A quantum dot of 21 unit cubes in three layers

Layer 1:
· · · ·
A B C ·
D E F ·
G H · ·

Layer 2:
· · · ·
· · I ·
J K L M
N O · ·

Layer 3:
· P · ·
· Q R ·
· S T U
· · · ·

Layers are stacked along z, with x to the right and y up the page. Bound the lowest eigenvalue λ of the continuum −∇² in the union of A to U, with ψ = 0 on its surface. Is the seven-point finite-difference eigenvalue a bound here?

Bounds are rounded outwards (lower ones down, upper ones up). Gaps come from the printed bounds.

Enlarging the dot lowers λ, so the enclosing 4×4×3 box gives λ ≥ π²(1/16 + 1/16 + 1/9) ≥ 2.330. The ball of the same volume 21, with a radius just under 1.7115, lies lower too (Faber–Krahn), so λ ≥ π²/1.7115² ≥ 3.369. Along a wall-to-wall chord of length ℓ, the kinetic energy is at least π²/ℓ² per unit probability. Summed over the axis-parallel chords through a point, 1/ℓ² is 1/9 + 1/9 + 1/9 = 1/3 in E and S; 1/16 + 1/9 + 1/4 = 61/144 in K and L; 1/9 + 1/9 + 1/4 = 17/36 in C, D, F and T; 1/16 + 1/4 + 1/4 = 9/16 in J; 1/9 + 1/4 + 1/4 = 11/18 in G, H and R; 1/4 + 1/4 + 1/4 = 3/4 in N and O; and no less in A, B, I, M, P, Q and U. So λ ≥ π²/3 ≥ 3.289.

A plane section, which costs at least its own lowest level (certified separately), can replace two of the chords. Each cube then pays for its section and for the chord normal to it.

normal | sections and their lower bounds | a cheapest cube | λ ≥
x | CFILRT 3.56; BEHKOPQS 4.45; ADGJN 4.69; MU 12.33 | L: 3.56 + π²/16 | 4.17
y | DEFJKLMSTU 2.31; GHNO 4.93; ABCIQR 8.91; P 19.73 | D: 2.31 + π²/9 | 3.40
z | ABCDEFGH 2.72; PQRSTU 4.48; IJKLMNO 4.65 | C: 2.72 + π²/9 | 3.81

The inscribed 2×2×2 box DEGHJKNO gives λ ≤ 3π²/4 ≤ 7.403. A better trial state mixes the normalized ground states of three boxes, each extended by zero: u₁ on DEGHJKNO (2×2×2, level 7.403), u₂ on ABCDEF (3×2×1, level 13.44) and u₃ on EFKLST (2×1×3, level 13.44). Where they overlap, (∫uᵢuⱼ, ∫∇uᵢ·∇uⱼ) is (0.154, 0.170) for u₁u₂ and u₁u₃; (0.174, 0.812) for u₂u₃. These are rounded to the safe side, and ψ = 5u₁ + u₂ + u₃ has ∫ψ² ≥ 30.428 and ∫|∇ψ|² ≤ 216.979, so λ ≤ 7.131.

Hersch's method gives each shared face its own number p, and adds p∫ψ² over that face to the energy on one side and −p∫ψ² on the other, which changes nothing in total. Each cube then separates into intervals with these Robin coefficients at their ends (∞ at walls), and λ is at least the lowest cube's level. The table gives each interval's two coefficients and its ground state, with rounded constants and coordinates measured within the cube, and adds up the exact levels, each rounded down.

cube | x ends: ground state | y | z | level ≥
A | (∞, −0.4): sin(1.26x) | (−2.3, ∞): sinh(2.25(1−y)) | (∞, ∞): sin(πz) | 1.59 − 5.06 + 9.86 = 6.39
B | (0.4, −0.4): exp(0.4x) | (−2, ∞): sinh(1.92(1−y)) | (∞, ∞): sin(πz) | −0.16 − 3.67 + 9.86 = 6.03
C | (0.4, ∞): sin(1.79(1−x)) | (−1.1, ∞): sinh(0.553(1−y)) | (∞, 0.4): sin(1.79z) | 3.20 − 0.31 + 3.20 = 6.09
D | (∞, −0.3): sin(1.35x) | (0.1, 2.3): sin(1.18(1−y) + 0.47) | (∞, 0.2): sin(1.69z) | 1.82 + 1.39 + 2.85 = 6.06
E | (0.3, 1.1): cos(1.07x − 0.27) | (0.7, 2): cos(1.41y − 0.46) | (∞, 0.2): sin(1.69z) | 1.14 + 2.00 + 2.85 = 5.99
F | (−1.1, ∞): sinh(0.553(1−x)) | (∞, 1.1): sin(2.06y) | (∞, −0.2): sin(1.43z) | −0.31 + 4.24 + 2.05 = 5.98
G | (∞, −0.4): sin(1.26x) | (∞, −0.1): sin(1.50y) | (∞, −0.1): sin(1.50z) | 1.59 + 2.26 + 2.26 = 6.11
H | (0.4, ∞): sin(1.79(1−x)) | (∞, −0.7): sin(0.921y) | (∞, −0.2): sin(1.43z) | 3.20 + 0.84 + 2.05 = 6.09
I | (∞, ∞): sin(πx) | (−1.9, ∞): sinh(1.80(1−y)) | (−0.4, −0.1): cosh(0.740(1−z) − 0.14) | 9.86 − 3.24 − 0.55 = 6.07
J | (∞, −0.6): sin(1.05x) | (0.2, ∞): sin(1.69(1−y)) | (−0.2, ∞): sin(1.43(1−z)) | 1.10 + 2.85 + 2.05 = 6.00
K | (0.6, 0.7): cos(1.08x − 0.51) | (1, ∞): sin(2.03(1−y)) | (−0.2, 1.6): sin(0.851(1−z) + 0.49) | 1.16 + 4.11 + 0.72 = 5.99
L | (−0.7, 2.7): sin(0.257(1−x) + 0.095) | (∞, 1.9): sin(2.27y) | (0.2, 0.7): cos(0.889z − 0.22) | 0.06 + 5.14 + 0.78 = 5.98
M | (−2.7, ∞): sinh(2.67(1−x)) | (∞, ∞): sin(πy) | (∞, 0.7): sin(1.92z) | −7.16 + 9.86 + 3.68 = 6.38
N | (∞, −0.5): sin(1.17x) | (∞, −0.2): sin(1.43y) | (0.1, ∞): sin(1.63(1−z)) | 1.35 + 2.05 + 2.66 = 6.06
O | (0.5, ∞): sin(1.84(1−x)) | (∞, −1): y | (0.2, ∞): sin(1.69(1−z)) | 3.37 + 2.85 = 6.22
P | (∞, ∞): sin(πx) | (−3.7, ∞): sinh(3.70(1−y)) | (∞, ∞): sin(πz) | 9.86 − 13.66 + 9.86 = 6.06
Q | (∞, −0.9): sin(0.542x) | (−2, 3.7): sinh(1.98(1−y) + 0.60) | (∞, ∞): sin(πz) | 0.29 − 3.91 + 9.86 = 6.24
R | (0.9, ∞): sin(1.99(1−x)) | (−1.2, ∞): sinh(0.790(1−y)) | (0.1, ∞): sin(1.63(1−z)) | 3.97 − 0.63 + 2.66 = 6.00
S | (∞, 0.2): sin(1.69x) | (∞, 2): sin(2.29y) | (−1.6, ∞): sinh(1.43(1−z)) | 2.85 + 5.23 − 2.04 = 6.04
T | (−0.2, 2.2): sin(0.955(1−x) + 0.41) | (∞, 1.2): sin(2.09y) | (−0.7, ∞): sin(0.921(1−z)) | 0.91 + 4.37 + 0.84 = 6.12
U | (−2.2, ∞): sinh(2.14(1−x)) | (∞, ∞): sin(πy) | (−0.7, ∞): sin(0.921(1−z)) | −4.58 + 9.86 + 0.84 = 6.12

Hence λ ≥ 5.98, set by F and L, which beats the planes' 4.17. Subdividing tightens this. Each row below uses the optimal p on its grid for the lower bound, and Rayleigh–Ritz with piecewise triquadratic functions for the upper one. Graded parts grow as 1:3:5 from both ends.

parts per side | numbers p | functions | lower | upper | gap/upper | time
1 | 33 | 69 | 6.05 | 6.83 | 11% | 9 ms
2 equal | 384 | 907 | 6.35 | 6.74 | 5.8% | 60 ms
4 equal | 3552 | 8919 | 6.53 | 6.71 | 2.7% | 0.9 s
4 graded | 3552 | 8919 | 6.57 | 6.70 | 1.9% | 0.9 s
6 graded | 12528 | 32099 | 6.624 | 6.685 | 0.91% | 7.5 s

On a box, the seven-point Laplacian always underestimates λ. On this region it gives, in floating point:

spacing | inner points | eigenvalue | verdict
1/2 | 69 | 6.709 | too high
1/3 | 329 | 6.775 | too high
1/4 | 907 | 6.774 | too high
1/6 | 3521 | 6.753 | too high
1/8 | 8919 | 6.736 | too high

So it is not a lower bound here.